A donor in a parabolic dot

The confinement has ω_x = 0.1, ω_y = 0.1 and ω_z = 0.5. In effective atomic units and without spin, H = ½p² + 0.005x² + 0.005y² + 0.125z² − 1/r. Enclose E, the lowest level with L_z = m = 1 and odd parity under z → −z, in the 3D continuum.

Bounds, including intermediate ones, are rounded outwards (lower ones down, upper ones up). Gaps and percentages come from the printed numbers.

Expanded, H = H₀ − 1/r with H₀ = ½p² + 0.005ρ² + 0.125z², where ρ² = x² + y². Its transverse frequency is 0.1. Its spectrum in the sector starts at E₀ = 2·0.1 + 1.5·0.5 = 0.95.

Dropping the harmonic terms leaves the Coulomb level n = 3, so E ≥ −1/18. The tangent 0.005ρ² ≥ 0.0835 − 0.34875/ρ² turns |m| = 1 into 0.55 and n into 2.55, so dropping the well in z, E ≥ 0.0066. Giving 0.155p² to the attraction puts its level n = 3 at −(1/18)/0.31. Then H₀ − 0.155p² starts at 0.95·√0.69 ≥ 0.7891. Together, E ≥ 0.6098. From above, the trial function r² e^(−λr) with nℓ = 3d has ⟨H⟩ = 0.5λ² − (1/3)λ + 0.79/λ², and λ = 1.2 gives E ≤ 0.8687.

To prove E ≥ ε, show that H − ε has no negative eigenvalue. For a share t of the kinetic energy, write H − ε = [t(p² + λ²)/2 − 1/r] + W. The bracket is diagonal in the Sturmians, which are Coulomb functions with the common exponent λ and ⟨1/r⟩ = 1. Its entries are tλn − 1, with n = radial nodes + ℓ + 1, so only the first few are negative. If W ≥ 0, then W ≥ WP(PWP)⁻¹PW for any projector P (Aronszajn), and with P on a few Sturmians that leaves a finite matrix. For one function φ, with w = ⟨s, Wφ⟩ on each Sturmian s, the determinant changes sign, so that one negative eigenvalue is lifted, if ⟨φ, Wφ⟩ + Σw²/(tλn − 1) < 0. Sturmians left out of a table have w = 0.

Take t = 0.225, λ = 1.3 and ε = 0.645. Then H₀ − 0.1125p² starts at 0.95·√0.775 ≥ 0.83632. That is at least ε + tλ²/2 = 0.835125, so W ≥ 0. For the single Sturmian φ with nℓ = 3d,
  Wφ = [3.0225/r − 1.49 + 0.005ρ² + 0.125z²]φ.
The table has each operator's element between s and φ at λ = 1. By scaling, w is their sum with the weights −1.49/1.3 ≈ −1.146154, 0.005/1.3³ ≈ 0.002275831 and 0.125/1.3³ ≈ 0.05689577, plus 3.0225 for s = φ.
s (nℓ) | overlap | ρ² | z² | w | tλn − 1 | w²/(tλn − 1)
3d | 3 | 24 | 18 | 0.6628 | −0.1225 | −3.586
4d | −√6/2 | −12√6 | −9√6 | 0.08256 | 0.17 | 0.04010
5d | 0 | 24√21/7 | 18√21/7 | 0.7062 | 0.4625 | 1.078
5g | 0 | −30√14/7 | 30√14/7 | 0.8759 | 0.4625 | 1.659
6d | 0 | −6√14/7 | −9√14/14 | −0.1442 | 0.755 | 0.02754
6g | 0 | 6√35/7 | −6√35/7 | −0.2770 | 0.755 | 0.1016
The last column and ⟨φ, Wφ⟩ = 0.6628 add up to −0.017 < 0. That lifts the bracket's only negative entry, so E ≥ 0.645.

Now P takes all Sturmians with n ≤ N. The upper bound is Rayleigh–Ritz's in the same shells, with its own λ, and both are checked in interval arithmetic.
N | functions | λ | t | lower | upper | gap/binding | seconds, given λ
3 | 1 | 1.4 | 0.204 | 0.646 | 0.87 | 0.81 | 0.01
4 | 2 | 1.8 | 0.142 | 0.647 | 0.83 | 0.66 | 0.01
5 | 4 | 1.5 | 0.175 | 0.6653 | 0.721 | 0.20 | 0.01
7 | 9 | 1.5 | 0.1716 | 0.6715 | 0.686 | 0.053 | 0.01
9 | 16 | 2 | 0.111 | 0.6736 | 0.6777 | 0.015 | 0.01
12 | 30 | 2 | 0.1106 | 0.67462 | 0.67514 | 0.0019 | 0.02
16 | 56 | 2 | 0.1106 | 0.674726 | 0.674759 | 1.2e-4 | 0.03
22 | 110 | 2.5 | 0.07626 | 0.67474356 | 0.67474374 | 6.5e-7 | 0.06
The binding energy obeys 0.27525626 ≤ E₀ − E ≤ 0.27525644, and relative gaps use its lower end. The earlier lower bounds fall short of the best upper one by 265% (free atom), 243% (tangent), 24% (shared kinetic energy) and 11% (one-function projection). For a host like GaN (mass 0.22, permittivity 9.5) the energy unit is 66.3 meV, so this level lies about 18.2 meV below E₀.

Keeping only the lowest angular momenta, at N = 16 and the same λ, with t searched afresh:
max ℓ | its weight in ψ at N = 22 (uncertified) | lower | upper
2 | 0.7733 | 0.648 | 0.82
4 | 0.1861 | 0.6696 | 0.708
6 | 0.0339 | 0.6737 | 0.6829
8 | 0.0056 | 0.67452 | 0.6766
10 | 8.8e-4 | 0.674711 | 0.67512

The best Ritz function's moments (uncertified), with the first trial's in brackets, are ⟨1/r⟩ ≈ 0.309 (0.400), ⟨ρ²⟩ ≈ 11.9 (5.56) and ⟨z²⟩ ≈ 2.84 (4.17).

Varying a factor on the confining frequencies:
factor | E₀ | binding at least | at most
0.3 | 0.285 | 0.16641 | 0.16642
0.7 | 0.665 | 0.23584 | 0.23585
1 | 0.95 | 0.27525 | 0.27526
1.4 | 1.33 | 0.31955 | 0.31956

The sector's lowest level of H + gρ² is concave in g, and its slope is the mean ⟨ρ²⟩. So the chords between lower bounds at ±g and E ≤ 0.67474374 enclose that mean.
g | lower at g | lower at −g | mean ≥ | ≤
0.002 | 0.69734976 | 0.64921318 | 11.3 | 12.8
0.0001 | 0.67593277 | 0.67354658 | 11.890 | 11.972
0.00002 | 0.67498193 | 0.67450418 | 11.909 | 11.978